10 repelling beads joined by 9 springs into a tree

Classical beads a to j move in three dimensions. Each of the springs ab, bc, bj, cd, de, dh, di, ef, eg has the energy r²/2, and each of the 45 pairs of beads adds 1/r, r being their distance. Springs can cross. Enclose the lowest energy E₀.

Bounds are rounded outwards (lower ones down, upper ones up), the best c down, and energies in other dimensions up. Unless stated otherwise, gaps come from the printed bounds.

For any w > 0, 1/r ≥ m(w) − wr²/2 with m = (3/2)w^(1/3), and equality at w = 1/r³. Giving each pair a weight w leaves Σ m(w) plus a quadratic form in the positions, with the matrix Ω = L − L(w), where L is the springs' graph Laplacian and L(w) that of the weights. So Ω ⪰ 0 proves E₀ ≥ Σ m(w).

Equal weights. The degrees are 1, 3, 2, 4, 3, 1, 1, 1, 1, 1, and det(λ − L) = λ(λ − 1)³(λ⁶ − 15λ⁵ + 83λ⁴ − 207λ³ + 226λ² − 90λ + 10). Its lowest nonzero root, 0.17998, must cover the eigenvalue 10w of L(w), so w = 0.01799 (rounded down) and E₀ ≥ 17.68.

Paths. There are 9, 13, 11, 8, 4 pairs at graph distances D = 1, 2, 3, 4, 5. Try w = c/D³. By Cauchy–Schwarz a pair's r² is at most D times the sum of r² along a shortest path, so it loads each spring there by c/D², shared equally among such paths. The loads, divided by c, are
cd: 1 + 4/4 + 7/9 + 8/16 + 4/25 = 3.4378
de: 1 + 5/4 + 7/9 + 4/16 + 4/25 = 3.4378
bc: 1 + 3/4 + 5/9 + 8/16 + 4/25 = 2.9656
dh di: 1 + 3/4 + 3/9 + 2/16 = 2.2083
ef eg: 1 + 2/4 + 3/9 + 1/16 + 2/25 = 1.9758
ab bj: 1 + 2/4 + 1/9 + 3/16 + 2/25 = 1.8786
Loads up to 1 keep Ω ⪰ 0, so c ≈ 0.2909. The unrounded c gives m ≈ 0.9939, 0.4969, 0.3313, 0.2485, 0.1988 and E₀ ≥ 21.83. Testing Ω directly allows c = 0.3792, for 23.84.

Free weights. E is convex in the Gram matrix of the beads, so its minimum in 9 dimensions is easy to find, and its unrounded distances give the best w, here rounded down.
pairs | D | r | w | m | r in 3D
ab bj | 1 | 1.223 | 0.546 | 1.2260 | 1.22
bc | 1 | 1.524 | 0.282 | 0.9837 | 1.53
cd | 1 | 1.671 | 0.214 | 0.8972 | 1.67
de | 1 | 1.700 | 0.203 | 0.8816 | 1.71
dh di | 1 | 1.271 | 0.486 | 1.1793 | 1.27
ef eg | 1 | 1.250 | 0.512 | 1.2000 | 1.25
ac cj | 2 | 2.518 | 0.0626 | 0.5956 | 2.52
aj | 2 | 1.803 | 0.17 | 0.8309 | 1.80
bd | 2 | 3.195 | 0.0306 | 0.4692 | 3.20
ce | 2 | 3.134 | 0.0324 | 0.4782 | 3.13
ch ci | 2 | 2.321 | 0.0799 | 0.6461 | 2.33
df dg | 2 | 2.725 | 0.0494 | 0.5504 | 2.74
eh ei | 2 | 2.346 | 0.0774 | 0.6393 | 2.36
fg | 2 | 1.787 | 0.175 | 0.8390 | 1.76
hi | 2 | 1.983 | 0.128 | 0.7560 | 1.95
ad dj | 3 | 4.121 | 0.0142 | 0.3632 | 4.12
be | 3 | 4.598 | 0.0102 | 0.3253 | 4.59
bh bi | 3 | 3.690 | 0.0199 | 0.4065 | 3.70
cf cg | 3 | 4.067 | 0.0148 | 0.3683 | 4.07
fh fi gh gi | 3 | 3.243 | 0.0293 | 0.4624 | 3.00–3.52
ae ej | 4 | 5.481 | 0.00607 | 0.2736 | 5.48
ah ai hj ij | 4 | 4.563 | 0.0105 | 0.3285 | 4.37–4.76
bf bg | 4 | 5.469 | 0.00611 | 0.2742 | 5.47
af ag fj gj | 5 | 6.318 | 0.00396 | 0.2373 | 6.19–6.44
Ω has the diagonal 0.172, 1.533, 1.157, 2.453, 1.563, 0.176, 0.176, 0.129, 0.129, 0.172, and exact elimination finds only the positive pivots 0.172, 0.336, 0.225, 0.387, 0.664, 0.0007, 0.0005, 0.0007, 0.0004. So E₀ ≥ 26.018. Weights of 14 digits (0.01 s) give 26.032, and with the best of 150 descents in 3D,
26.032 ≤ E₀ ≤ 26.048.

Relative to the upper bound, the gap is 32% with equal weights, 16% with paths, 8.5% with the best c and 0.061% with free weights. The relaxed optimum spans 5 dimensions (numerically), with Σx² = 51.4, 5.11, 1.97, 1.63, 1.60 along its principal axes. The trial has Σx² = 51.4, 5.37, 5.06. Of the gap, from unrounded values, 0.3% is the quadratic form Ω, and the tangents lose 99.7%, led by the rows of fh (78.7%), ah (15.0%) and af (2.4%). The best energies found in 1D (33.402) and in 2D (26.170) obey the same bound.